Casimir bounds for Cu₁₂ as a 12-site fragment of the face-centred cubic lattice

All 12 sites are Cu²⁺ (s = 1/2). H = Σ J Sᵢ·Sⱼ over 21 bonds (model values, cm⁻¹):
J = 100 on 1–4, 2–3, 3–4, 3–7, 3–8, 4–6, 4–7, 5–8, 6–9, 7–10, 7–12, 11–12
J = 40 on 1–6, 2–8, 3–5, 4–9, 5–6, 7–11, 8–11, 9–12, 10–12
Bound E₀, the lowest of its 4096 energies, by splitting H into solvable pieces.

Bounds are rounded outwards (lower ones down, upper ones up). Gaps, the slack and its shares come from the printed numbers.

If H is a sum of pieces, E₀ is at least the sum of their lowest eigenvalues. S(A) sums the spins on the sites A, so S(A)² = Σ s(s+1) + 2Σ Sᵢ·Sⱼ. Two such spins of sizes a and b, coupled to c (written a ⊗ b → c), have S(A)·S(B) = [c(c+1) − a(a+1) − b(b+1)]/2. Images are under the 3 symmetries generated by (1 2 10)(3 7 4)(5 11 9)(6 8 12).

Minimizing each bond, E₀ ≥ −12×100×(1/2)×(1/2 + 1) − 9×40×(1/2)×(1/2 + 1) = −1170. That would need S₃·S(2,4,5,7,8) = −5×0.75 = −3.75, below its minimum −1.75.

A star is a site with some of its neighbours. A linear program shares the couplings among stars:
  40 S₃·S(2,4,5,8) ≥ −40×(1/2)×(2 + 1) = −60; likewise S₄·S(1,6,7,9) and S₇·S(3,10,11,12)
  40 S₆·S(1,5,9) ≥ −40×(1/2)×(3/2 + 1) = −50; likewise S₈·S(2,5,11) and S₁₂·S(9,10,11)
  60 S₃·S(2,7) ≥ −60×(1/2)×(1 + 1) = −60; likewise S₄·S(1,3) and S₇·S(4,10)
  60 S₆·S(4,9) ≥ −60×(1/2)×(1 + 1) = −60; likewise S₈·S(3,5) and S₁₂·S(7,11)
Pairs in several pieces get their full J: 60 + 40 = 100 on 1–4, 3–4, 3–8, 5–8 (and pairs equivalent by symmetry). So E₀ ≥ −3×60 − 3×50 − 3×60 − 3×60 = −690. No weights do better: ⟨Sᵢ·Sⱼ⟩ = −0.75 on 1–4, 2–3, 5–8, 6–9, 7–10, 11–12; −0.25 on 1–6, 2–8, 3–4, 3–5, 3–7, 3–8, 4–6, 4–7, 4–9, 5–6, 7–11, 7–12, 8–11, 9–12, 10–12 obeys all such inequalities at this energy. But it makes S(1,4,6)² = 2.25 + 2×(−0.75 − 2×0.25) = −0.25, below its minimum 0.75.

Adding triangles:
  40 S₃·S(2,4,7) ≥ −40×(1/2)×(3/2 + 1) = −50; likewise S₄·S(1,3,7) and S₇·S(3,4,10)
  20 S(1,4,6)² ≥ 20×(1/2)×(3/2) = 15; likewise S(2,3,8)² and S(7,10,12)²
  20 S₃·S(2,7) ≥ −20×(1/2)×(1 + 1) = −20; likewise S₄·S(1,3) and S₇·S(4,10)
  20 S(3,5,8)² ≥ 20×(1/2)×(3/2) = 15; likewise S(4,6,9)² and S(7,11,12)²
  40 S₅·S(6,8) ≥ −40×(1/2)×(1 + 1) = −40; likewise S₉·S(6,12) and S₁₁·S(8,12)
  20 S₆·S(4,9) ≥ −20×(1/2)×(1 + 1) = −20; likewise S₈·S(3,5) and S₁₂·S(7,11)
Pairs in several pieces get their full J: 2×40 + 20 = 100 on 1–4, 3–4, 3–8, 5–8 (and pairs equivalent by symmetry). Subtract the squares' s(s+1) terms, 360×0.75 = 270. So E₀ ≥ −3×50 + 3×15 − 3×20 + 3×15 − 3×40 − 3×20 − 270 = −570. Bicliques such as S(1,9)·S(4,6) gain nothing.

S(A)², S(B)² and S(A)·S(B) commute, so mixed pieces are solvable too, bonded or not:
  −9.2 S(1,4)·S(3,7) + 4.6 S(1,4)² is least at 1 ⊗ 1 → 2: −9.2×1 + 4.6×2 = 0 [3 images]
  50.8 S₃·S(2,4,7) + 8.4 S(2,4,7)² is least at 1/2 ⊗ 3/2 → 1: 50.8×(−1.25) + 8.4×3.75 = −32 [3 images]
  20 S(1,4,6)² ≥ 20×(1/2)×(3/2) = 15; likewise S(2,3,8)² and S(7,10,12)²
  30 S(3,5,8)² ≥ 30×(1/2)×(3/2) = 22.5; likewise S(4,6,9)² and S(7,11,12)²
  20 S(5,6,9)² ≥ 20×(1/2)×(3/2) = 15; likewise S(5,8,11)² and S(9,11,12)²
  −7.6 S₁·S₃ ≥ −7.6×(1/2)×(1/2) = −1.9; likewise S₂·S₇ and S₄·S₁₀
  −7.6 S₁·S₇ ≥ −7.6×(1/2)×(1/2) = −1.9; likewise S₂·S₄ and S₃·S₁₀
  −20 S₃·S₅ ≥ −20×(1/2)×(1/2) = −5; likewise S₄·S₉ and S₇·S₁₁
  −40 S₅·S₉ ≥ −40×(1/2)×(1/2) = −10; likewise S₅·S₁₁ and S₉·S₁₁
Pairs in several pieces get their full J: 16.8 − 7.6 − 9.2 = 0 on 1–3, 1–7; 50.8 + 40 + 9.2 = 100 on 1–4; 2×50.8 + 16.8 − 2×9.2 = 100 on 3–4; 60 − 20 = 40 on 3–5; 60 + 40 = 100 on 3–8, 5–8; 40 − 40 = 0 on 5–9 (and pairs equivalent by symmetry). Subtract the squares' s(s+1) terms, 733.2×0.75 = 549.9. So E₀ ≥ −3×32 + 3×15 + 3×22.5 + 3×15 − 3×1.9 − 3×1.9 − 3×5 − 3×10 − 549.9 = −544.8.

Any state's mean energy bounds E₀ from above. A collinear state with 2, 4, 5, 7, 9, 11 down frustrates 1–6, 3–8, 4–7, 4–9, 7–11, 10–12 and gives −10×25 − 5×10 + 4×10 + 2×25 = −210. In a coupled state Sᵢ acts as gᵢS(A) (projection theorem), with g = 1 at first. Joining A to B adds the energy K times the product S(A)·S(B), where K = Σ J gᵢgⱼ over the bonds between them:
  Align S(2,7) to 1: g = 1/2.
  Align S(3,10) to 1: g = 1/2.
  S₁₁ with S₁₂, 1/2 ⊗ 1/2 → 0: product (0 − 0.75 − 0.75)/2 = −0.75, K = 100, energy −75.
  S₅ with S₈, 1/2 ⊗ 1/2 → 0: product (0 − 0.75 − 0.75)/2 = −0.75, K = 100, energy −75.
  S(2,7) with S(3,10), 1 ⊗ 1 → 0: product (0 − 2 − 2)/2 = −2, K = 3×100×(1/2)×(1/2) = 75, energy −150.
  S₁ with S₄, 1/2 ⊗ 1/2 → 0: product (0 − 0.75 − 0.75)/2 = −0.75, K = 100, energy −75.
  S₆ with S₉, 1/2 ⊗ 1/2 → 0: product (0 − 0.75 − 0.75)/2 = −0.75, K = 100, energy −75.
So E₀ ≤ −4×75 − 150 = −450, with S = 0.

method | certified E₀ | relative gap to −483.15
21 bonds | ≥ −1170.00 | 142%
+ 126 stars | ≥ −690.00 | 43%
+ 7 triangles | ≥ −570.00 | 18%
+ 6 bicliques | ≥ −570.00 | 18%
27 pieces as above | ≥ −544.80 | 13%
best mixed pieces found on pairs, ≤ 6 connected sites, stars or bicliques (0.2 s) | ≥ −533.15 | 10%
SDP, ⟨O†O⟩ ≥ 0 for O linear in the spins (22 moments, <0.1 s) | ≥ −701.90 | 45%
SDP, O quadratic (517 moments, 0.8 s) | ≥ −484.65 | 0.31%
collinear | ≤ −210.00 | 57%
coupled | ≤ −450.00 | 6.9%
diagonalization (blocks ≤ 297, <0.1 s) | −483.16 to −483.15 | 0

Uncertified ⟨Sᵢ·Sⱼ⟩, averaged over images, in the ground state (coupled state in brackets): −0.676 (−0.583) on 1–4, 0.044 (0.000) on 1–6, −0.150 (−0.167) on 3–4, 0.044 (0.000) on 3–5, −0.055 (0.000) on 3–8, −0.117 (0.000) on 5–6, −0.717 (−0.750) on 5–8. The last split's slack, −483.15 + 544.8 = 61.65, divides among its pieces by how far their means in that state (from unrounded correlations) exceed their minima:
piece | mean | minimum | share with images
−40 S₅·S₉ | −3.9 | −10 | 30%
−20 S₃·S₅ | −0.9 | −5 | 20%
50.8 S₃·S(2,4,7) + 8.4 S(2,4,7)² | −29.35 | −32 | 13%
20 S(1,4,6)² | 17.5 | 15 | 12%
−9.2 S(1,4)·S(3,7) + 4.6 S(1,4)² | 1.3 | 0 | 6%
30 S(3,5,8)² | 23.8 | 22.5 | 6%
−7.6 S₁·S₃ | −0.9 | −1.9 | 5%
−7.6 S₁·S₇ | −0.9 | −1.9 | 5%
20 S(5,6,9)² | 15.55 | 15 | 3%

Diagonalization finds S = 0 for the ground state. It puts other total spins, led by 1, above −425.87, so at least 57.28 cm⁻¹ higher.